Cutting a nine-site piece of the triangular lattice into fragments: lower bounds in the extended Hubbard model

The sites, with one orbital each, lie on a triangular grid:

 1   2   3   4
   5   6   7
     8   9

The 16 nearest-neighbour bonds are 1–2–3–4, 5–6–7, 8–9, 1–5, 2–5, 2–6, 3–6, 3–7, 4–7, 5–8, 6–8, 6–9 and 7–9. The Hamiltonian is H = −t Σ hᵢⱼ + U Σ nᵢ↑nᵢ↓ + V Σ (nᵢ − 1)(nⱼ − 1), where hᵢⱼ = Σσ (c†ᵢσ cⱼσ + h.c.) hops along a bond. Here t = 1, U = 8 and V = 3 on the bonds, so energies are in units of t.

We bound E₀, the lowest energy of this finite lattice model with eight electrons, using interacting pieces of at most four sites.

Bounds are rounded outwards (lower ones down, upper ones up, after a tiny safety margin that can shift even round values). Gaps and percentages come from the printed numbers.

From above, the best determinant found, which breaks spin symmetry with |n↑ − n↓| up to 0.77, gives −6.612 and a Lanczos vector of spin 0 over 15,876 determinants gives E₀ ≤ −8.291, with a hopping energy of −11.4. For a lower bound, put xᵢ = nᵢ − 1 and qᵢ = xᵢ²/2. Since Σxᵢ = −1, the on-site terms equal 8Σqᵢ − 4, and any multiple μ(Σxᵢ + 1) can be subtracted. If H is cut into pieces, E₀ is at least the sum of their lowest eigenvalues, each taken over all electron numbers N and spins S (Anderson's bound).

Start with the bonds. Each term is shared equally among those of the 16 pieces that contain it. Here μ = −6, which leaves a constant of 2. Like pieces share a row.

piece | how many | N, S | energy ≥
−h₁₂ + 4q₁ + 2q₂ + 3x₁ + (3/2)x₂ + 3x₁x₂ | 4 | 2, 0 | −2.5001
−h₂₃ + 2(q₂ + q₃) + (3/2)(x₂ + x₃) + 3x₂x₃ | 3 | 2, 0 | −2.5616
−h₂₆ + 2q₂ + (4/3)q₆ + (3/2)x₂ + x₆ + 3x₂x₆ | 4 | 2, 0 | −2.8825
−h₅₈ + 2q₅ + (8/3)q₈ + (3/2)x₅ + 2x₈ + 3x₅x₈ | 2 | 2, 0 | −2.4440
−h₆₈ + (4/3)q₆ + (8/3)q₈ + x₆ + 2x₈ + 3x₆x₈ | 2 | 2, 0 | −2.9033
−h₈₉ + (8/3)(q₈ + q₉) + 2(x₈ + x₉) + 3x₈x₉ | 1 | 2, 0 | −2.1736

So E₀ ≥ 2 − 4×2.5001 − 3×2.5616 − 4×2.8825 − 2×2.4440 − 2×2.9033 − 2.1736 = −40.0834. The pieces' ground states disagree: ⟨q₈⟩ is 0.271 in {8, 9} but 0.364 in {6, 8} (the symmetry-averaged trial state has 0.150). Moving a little of a term to the piece where it contributes the higher energy raises the sum.

The next table tunes the shares, then adds a free-electron piece that spans the whole graph (its minimum is −Σ|one-electron levels|), and then lets overlapping pieces trade terms Sᵢ·Sⱼ, xᵢxⱼ and longer hops that cancel in the sum. Each entry has its own tuned μ.

pieces | how many | sites in each | equal | tuned | free piece | trades | gap/hopping energy | seconds
bonds | 16 | 2 | −40.09 | −37.16 | −25.55 | −25.55 | 151% | 0.6
connected triples | 31 | 3 | −23.04 | −14.98 | −12.67 | −12.50 | 37% | 4.7
triangles | 8 | 3 | −17.28 | −15.44 | −12.77 | −12.77 | 39% | 1
connected sets of four | 53 | 4 | −20.25 | −11.43 | −11.31 | −11.02 | 24% | 23
fused triangles (joined in pairs where they share a bond) | 8 | 4 | −13.89 | −11.72 | −11.49 | −11.15 | 25% | 0.9

For the connected sets of four, the three steps remove 74%, 1% and 2% of the equal shares' gap.

Here is a whole certificate on the fused triangles, with the shares from the column “free piece” rounded. Here μ = −2.45, which leaves a constant of −1.55. Copies are images under the symmetry (1↔4, 2↔3, 5↔7, 8↔9). A piece's slack is its mean in the symmetry-averaged trial state less its bound.

piece | copies | N, S | energy ≥ | slack
−0.65h₁₂ − 0.75h₁₅ − 0.35h₂₅ − 0.3(h₂₆ + h₅₆) + 8q₁ + 3.55q₂ + 3.9q₅ + 0.8q₆ + 2.4x₁ + 1.25x₂ + 1.3x₅ + 0.25x₆ + 3(x₁x₂ + x₁x₅) + 2.65x₂x₅ + 0.5x₂x₆ + 0.75x₅x₆ | 2 | 3, 1/2 | −1.191 | 0.421
−0.25h₂₃ − 0.2h₂₅ − 0.15(h₂₆ + h₃₆) − 0.1h₅₆ + 2.7q₂ + 1.55q₃ + 0.25q₅ + q₆ + 0.6x₂ + 0.5x₃ + 0.1x₅ + 0.35x₆ + 1.5x₂x₃ + 0.2x₂x₅ + 1.4x₂x₆ + 0.95x₃x₆ + 0.15x₅x₆ | 2 | 3, 1/2 | −0.497 | 0.273
−0.1(h₂₅ + h₅₈ + h₆₈) − 0.05(h₂₆ + h₅₆) + 0.2q₂ + 1.15q₅ + 0.4q₆ + 0.8q₈ + 0.05x₂ + 0.3(x₅ + x₈) + 0.15x₆ + 0.15(x₂x₅ + x₂x₆) + 0.55x₅x₆ + 0.6x₅x₈ + 0.3x₆x₈ | 2 | 3, 1/2 | −0.218 | 0.152
−0.3(h₅₆ + h₆₉) − 0.55h₅₈ − 0.35h₆₈ − 0.45h₈₉ + 2.7q₅ + 1.8q₆ + 5.75q₈ + 1.45q₉ + 0.8x₅ + 0.6x₆ + 1.6x₈ + 0.55x₉ + 1.55x₅x₆ + 2.4x₅x₈ + 2.15x₆x₈ + 0.55x₆x₉ + 1.5x₈x₉ | 2 | 4, 0 | −1.041 | 0.459
−0.35(h₁₂ + h₂₅ + h₂₆ + h₃₄ + h₃₆ + h₃₇ + h₅₈ + h₇₉) − 0.25(h₁₅ + h₄₇ + h₅₆ + h₆₇ + h₆₈ + h₆₉) − 0.5h₂₃ − 0.1h₈₉ + 0.05(x₁ + x₂ + x₃ + x₄) − 0.05(x₅ + x₇) − 0.25x₆ | 1 | free | −4.295 | 0.837

So E₀ ≥ −1.55 − 2×1.191 − 2×0.497 − 2×0.218 − 2×1.041 − 4.295 = −11.739. The slacks of all copies add up to 3.447, which is this certificate's gap up to rounding, and 27% of that lies in the piece on {5, 6, 8, 9} and its image. The best entry in the table of all the cuts gives −11.02 ≤ E₀ ≤ −8.291.